Temple's inequality for an inverse-square-plus-linear potential in three dimensions

(a) A particle in three dimensions has H = −∇² + V with V = r/2 + 2/r² (ħ²/2m = 1). E₀ is its lowest energy. Enclose E₀ from the mean and variance of H in simple states, with a proved bound on the next level.
(b) A particle in three dimensions has H = −∇² + V with V = r/2 + 4/r² (ħ²/2m = 1). E₀ is its lowest energy with angular momentum ℓ = 1. The rest is as in (a).

Bounds are rounded outwards (lower ones down, upper ones up), ρ is rounded down, and energy variances are rounded up. Gaps and percentages come from the rounded numbers as printed.

(a) The ground state has no node, so work among radial states. Here ∇²ψ = ψ″ + 2ψ′/r, with weight r².

Let E₁ be the next level in this sector. The Kratzer potential V₀ = 2/r² − 6/r has levels eₙ = −9/(n + 2)². Since
  r(V − V₀ − 24/7) = r²/2 − 24r/7 + 6 = (1/2)(r − 24/7)² + 6/49 ≥ 0
min–max gives E₁ ≥ −1 + 24/7 = 17/7.

If E₁ ≥ ρ, then (H − E₀)(H − ρ) ≥ 0, so a state of mean energy η < ρ and variance σ² gives Temple's bounds η − σ²/(ρ − η) ≤ E₀ ≤ η. Take ρ = 17/7.

For ψ = φ = r e^(−3r/4), (H + 9/16)ψ = (r/2 + 3/r)φ. Averaging over the normalized φ², ⟨rⁿ⁺¹⟩/⟨rⁿ⟩ = 2(n + 5)/3, so ⟨1/r²⟩ = 3/16, ⟨1/r⟩ = 3/8, ⟨r⟩ = 10/3 and ⟨r²⟩ = 40/3. Then
  (ψ, (H + 9/16)ψ) = ⟨r/2 + 3/r⟩ = 5/3 + 9/8 = 67/24
  ‖(H + 9/16)ψ‖² = ⟨r²/4 + 3 + 9/r²⟩ = 10/3 + 3 + 27/16 = 385/48
so η = −9/16 + 67/24 = 107/48 and σ² = 385/48 − (67/24)² = 131/576. Thus E₀ ≥ 107/48 − (131/576)/(17/7 − 107/48) = 1167/1072 > 1.088.

For ψ = (1 + 5r/2)φ with φ = r e^(−5r/4), (H − 2)ψ = (5r²/4 − 269r/32 + 243/16 − 5/r)φ. Averaging over the normalized φ², ⟨rⁿ⁺¹⟩/⟨rⁿ⟩ = 2(n + 5)/5, so ⟨1/r²⟩ = 25/48, ⟨1/r⟩ = 5/8, ⟨r⟩ = 2, ⟨r²⟩ = 24/5, ⟨r³⟩ = 336/25 and ⟨r⁴⟩ = 5376/125. Then
  ‖ψ‖² = ⟨25r²/4 + 5r + 1⟩ = 30 + 10 + 1 = 41
  (ψ, (H − 2)ψ) = ⟨25r³/8 − 1265r²/64 + 473r/16 + 43/16 − 5/r⟩ = 42 − 759/8 + 473/8 + 43/16 − 25/8 = 93/16
  ‖(H − 2)ψ‖² = ⟨25r⁴/16 − 1345r³/64 + 111241r²/1024 − 68567r/256 + 80569/256 − 1215/(8r) + 25/r²⟩ = 336/5 − 5649/20 + 333723/640 − 68567/128 + 80569/256 − 6075/64 + 625/48 = 12803/3840
so η = 2 + (93/16)/41 = 1405/656 and σ² = (12803/3840)/41 − (93/656)² < 0.0613. Thus E₀ ≥ 1405/656 − 0.0613/(17/7 − 1405/656) > 1.928.

For ψ = (1 + r + 3r²/2)φ with φ = r e^(−3r/2), (H − 2)ψ = (3r³/4 − 47r²/8 + 57r/4 − 41/4 + 2/r)φ. Averaging over the normalized φ², ⟨rⁿ⁺¹⟩/⟨rⁿ⟩ = (n + 5)/3, so ⟨1/r²⟩ = 3/4, ⟨1/r⟩ = 3/4, ⟨r⟩ = 5/3, ⟨r²⟩ = 10/3, ⟨r³⟩ = 70/9, ⟨r⁴⟩ = 560/27, ⟨r⁵⟩ = 560/9 and ⟨r⁶⟩ = 5600/27. Then
  ‖ψ‖² = ⟨9r⁴/4 + 3r³ + 4r² + 2r + 1⟩ = 140/3 + 70/3 + 40/3 + 10/3 + 1 = 263/3
  (ψ, (H − 2)ψ) = ⟨9r⁵/8 − 129r⁴/16 + 65r³/4 − 7r² + 7r − 33/4 + 2/r⟩ = 70 − 1505/9 + 2275/18 − 70/3 + 35/3 − 33/4 + 3/2 = 43/4
  ‖(H − 2)ψ‖² = ⟨9r⁶/16 − 141r⁵/16 + 3577r⁴/64 − 2925r³/16 + 653r²/2 − 2525r/8 + 2593/16 − 41/r + 4/r²⟩ = 350/3 − 1645/3 + 125195/108 − 11375/8 + 3265/3 − 12625/24 + 2593/16 − 123/4 + 3 = 983/432
so η = 2 + (43/4)/(263/3) = 2233/1052 and σ² = (983/432)/(263/3) − (129/1052)² < 0.011. Thus E₀ ≥ 2233/1052 − 0.011/(17/7 − 2233/1052) > 2.086.

So 2.086 ≤ E₀ ≤ 2.123, a gap of 6.0% of the zero-point energy (0.618). Numerically (uncertified) E₀ ≈ 2.1175. On the same scale the lower bounds 1.088, 1.928 and 2.086 miss it by 167%, 31% and 5.1%, and the upper bounds 2.230, 2.142 and 2.123 by 18%, 4.0% and 0.89%. With the numerical E₁ ≈ 3.077 for ρ, the last state would give about 2.1111 (uncertified).

(b) Writing ψ = rYf(r), with Y a spherical harmonic, makes f a radial function in 5 dimensions, with ∇²f = f″ + 4f′/r and weight r⁴.

The Kratzer potential V₀ = 4/r² − 9/r has levels eₙ = −81/(4(n + 3)²). Since
  r(V − V₀ − 106/25) = r²/2 − 106r/25 + 9 = (1/2)(r − 106/25)² + 7/625 ≥ 0
min–max gives E₁ ≥ −81/64 + 106/25 = 4759/1600.

Take ρ = 89/30.

For f = φ = r³ e^(−3r/2), (H + 9/4)f = (r/2 + 15/r − 14/r²)φ. Averaging over the normalized φ², ⟨rⁿ⁺¹⟩/⟨rⁿ⟩ = (n + 11)/3, so ⟨1/r⁴⟩ = 9/560, ⟨1/r³⟩ = 3/80, ⟨1/r²⟩ = 1/10, ⟨1/r⟩ = 3/10, ⟨r⟩ = 11/3 and ⟨r²⟩ = 44/3. Then
  (f, (H + 9/4)f) = ⟨r/2 + 15/r − 14/r²⟩ = 11/6 + 9/2 − 7/5 = 74/15
  ‖(H + 9/4)f‖² = ⟨r²/4 + 15 − 14/r + 225/r² − 420/r³ + 196/r⁴⟩ = 11/3 + 15 − 21/5 + 45/2 − 63/4 + 63/20 = 731/30
so η = −9/4 + 74/15 = 161/60 and σ² = 731/30 − (74/15)² = 13/450. Thus E₀ ≥ 161/60 − (13/450)/(89/30 − 161/60) = 2633/1020 > 2.581.

So 2.581 ≤ E₀ ≤ 2.684, a gap of 13% of the height above the bottom of the well (0.786). Numerically (uncertified) E₀ ≈ 2.6762. On the same scale the lower bound misses it by 12%, and the upper by 0.99%. With the numerical E₁ ≈ 3.546 for ρ, this state would give about 2.6498 (uncertified).